Forces and potentials from energy bounds for ¹A′ and ³A′ in LiHeH⁴⁺ (isosceles triangle with apex angle 75°, R = 1.25 bohr)

Two electrons move in the continuum around fixed nuclei: Li and H are each a distance R from He, at an angle of 75°, where R = 1.25. In atomic units Ĥ = h₁ + h₂ + 1/r₁₂, with h = −∇²/2 − 3/r_Li − 2/r_He − 1/r_H. Energies omit the nuclear repulsion, 2/1.25 + 6/1.25 + 3/1.522 ≈ 8.371. The point group is Cs, with Li at (0.61, 0, 0), He at (−0.57, −0.42, 0) and H at (−0.67, 0.83, 0). In each of the sectors ¹A′ (totally symmetric) and ³A′, the levels are E₀ ≤ E₁ ≤ …, with each multiplet counted once. What does an enclosure of E₀ prove about the exact state?

Bounds are rounded outwards (lower ones and ρ down, upper ones up), and the factor 2λ + 2c − s is rounded up. Relative widths come from the printed numbers.

Certified lower bounds on the levels of h include −6.871 (1a′), −4.842 (2a′), −3.423 (3a′) and −2.548 (4a′). Their sums bound the levels of Ĥ, as the repulsion is positive. Bazley's projection, 1/r₁₂ ≥ (Q r₁₂ Q)⁻¹ with Q spanned by the pairs of 22 orbitals, restores part of it:

sector | some low configurations without repulsion | Bazley's E₀ ≥ | Bazley's E₁ ≥
¹A′ | (1a′)² −13.742, 1a′ 2a′ −11.713, 1a′ 3a′ −10.294 | −12.283 | −10.626
³A′ | 1a′ 2a′ −11.713, 1a′ 3a′ −10.294, 1a′ 4a′ −9.419 | −10.939 | −9.579

A normalized ψ of K correlated Gaussians has λ = ⟨Ĥ⟩ and r = (Ĥ − λ)ψ. Even with half its kinetic energy, h is certified to stay above −12.1. So with T the electrons' kinetic energy and any s > 0, Ĥ + c ≥ (T + s)/2 for c = 24.2 + s/2. Given ρ ≤ E₁ and μ ≥ ⟨r|(Ĥ + c)⁻¹|r⟩, the weighted Temple inequality bounds λ − E₀ by ε = μ(ρ + c)/(ρ − λ). Where Bazley's bound on E₀ is closer, ε is the distance to that. The part χ of ψ orthogonal to the exact state lies above ρ and has ⟨χ|Ĥ − E₀|χ⟩ ≤ ε, so ‖χ‖² ≤ b = ε/(ρ − λ) and ⟨χ|T|χ⟩ ≤ τ = 2ε + (2λ + 2c − s)b. By hydrogen's inequality ⟨χ|1/r|χ⟩ ≤ ‖χ‖‖∇χ‖, its 1/r₁₂ is at most √(bτ), and its Σ1/r over both electrons twice that. For an operator A ≥ 0, √⟨A⟩ obeys the triangle inequality, so the exact mean lies between the two values (√⟨ψ|A|ψ⟩ ± √⟨χ|A|χ⟩)², once the larger is divided by 1 − b. Each step is rounded outwards, with μ covering the rounding of λ, and each ± has one more unit in its last digit for the rounding of the root before it.

¹A′ has ρ = −10.626, s = 5 and c = 26.7. Some smaller bases give:

K | λ | μ | ε | b | τ | √(T in ψ) ± √τ | exact T
32 | −12.1742 | 0.00447 | 0.0465 | 0.0301 | 0.818 | 2.602 ± 0.906 | [2.8, 12.7]
64 | −12.17582 | 0.000573 | 0.00595 | 0.00384 | 0.105 | 2.602 ± 0.326 | [5.1, 8.7]
128 | −12.176035 | 6.35×10⁻⁵ | 0.000659 | 0.000426 | 0.0116 | 2.602 ± 0.109 | [6.2, 7.4]

At K = 256 (50 s), λ = −12.1760565 and μ = 8.08×10⁻⁶. Rounding up, ε = 0.0000838, b = 0.0000838/1.5500565 = 5.41×10⁻⁵, τ = 2·0.0000838 + 24.05·5.41×10⁻⁵ = 0.00147 and √(bτ) = 0.000283.

A | mean in ψ | its root ± √(bound in χ) | exact mean | relative width
T | 6.77183 | 2.6023 ± 0.0385 | [6.57, 6.98] | 6.1%
1/r₁₂ | 1.37855 | 1.1741 ± 0.0170 | [1.338, 1.419] | 5.9%
Σ1/r_Li | 4.85009 | 2.2023 ± 0.0239 | [4.74, 4.96] | 4.5%
Σ1/r_He | 2.15332 | 1.4674 ± 0.0239 | [2.08, 2.23] | 7.0%
Σ1/r_H | 1.46953 | 1.2122 ± 0.0239 | [1.41, 1.53] | 8.2%

³A′ has ρ = −9.579, s = 5 and c = 26.7. Some smaller bases give:

K | λ | μ | ε | b | τ | √(T in ψ) ± √τ | exact T
32 | −10.9223 | 0.00468 | 0.0167 | 0.0125 | 0.366 | 2.732 ± 0.606 | [4.5, 11.3]
64 | −10.92429 | 0.000578 | 0.00736 | 0.00548 | 0.161 | 2.732 ± 0.403 | [5.4, 9.9]
128 | −10.924510 | 7.18×10⁻⁵ | 0.000914 | 0.000680 | 0.0199 | 2.732 ± 0.143 | [6.7, 8.3]

At K = 256 (50 s), λ = −10.924535 and μ = 1.20×10⁻⁵. Rounding up, ε = 0.000153, b = 0.000153/1.345535 = 0.000114, τ = 2·0.000153 + 26.56·0.000114 = 0.00334 and √(bτ) = 0.000618.

A | mean in ψ | its root ± √(bound in χ) | exact mean | relative width
T | 7.46234 | 2.7317 ± 0.0579 | [7.14, 7.79] | 8.7%
1/r₁₂ | 0.76652 | 0.8755 ± 0.0250 | [0.723, 0.811] | 11%
Σ1/r_Li | 3.90361 | 1.9758 ± 0.0353 | [3.76, 4.05] | 7.4%
Σ1/r_He | 2.93775 | 1.7140 ± 0.0353 | [2.81, 3.07] | 8.9%
Σ1/r_H | 1.56708 | 1.2518 ± 0.0353 | [1.47, 1.66] | 12%

The total energy E is E₀ ∈ [λ − ε, λ] plus the centres' own [8.3712, 8.3713]. The virial theorem gives the force on a uniform stretch, −R dE/dR = E + ⟨T⟩:

state | E | E + ⟨T⟩ | dE/dR | the frame tends to
¹A′ | [−3.8050, −3.8047] | [2.7650, 3.1753] | [−2.55, −2.21] | expand
³A′ | [−2.5535, −2.5532] | [4.5865, 5.2368] | [−4.19, −3.66] | expand

The exact means are ordered (with overlapping ones in braces) as follows.
T: ¹A′ < ³A′
1/r₁₂: ³A′ < ¹A′
Σ1/r_Li: ³A′ < ¹A′
Σ1/r_He: ¹A′ < ³A′
Σ1/r_H: {¹A′, ³A′}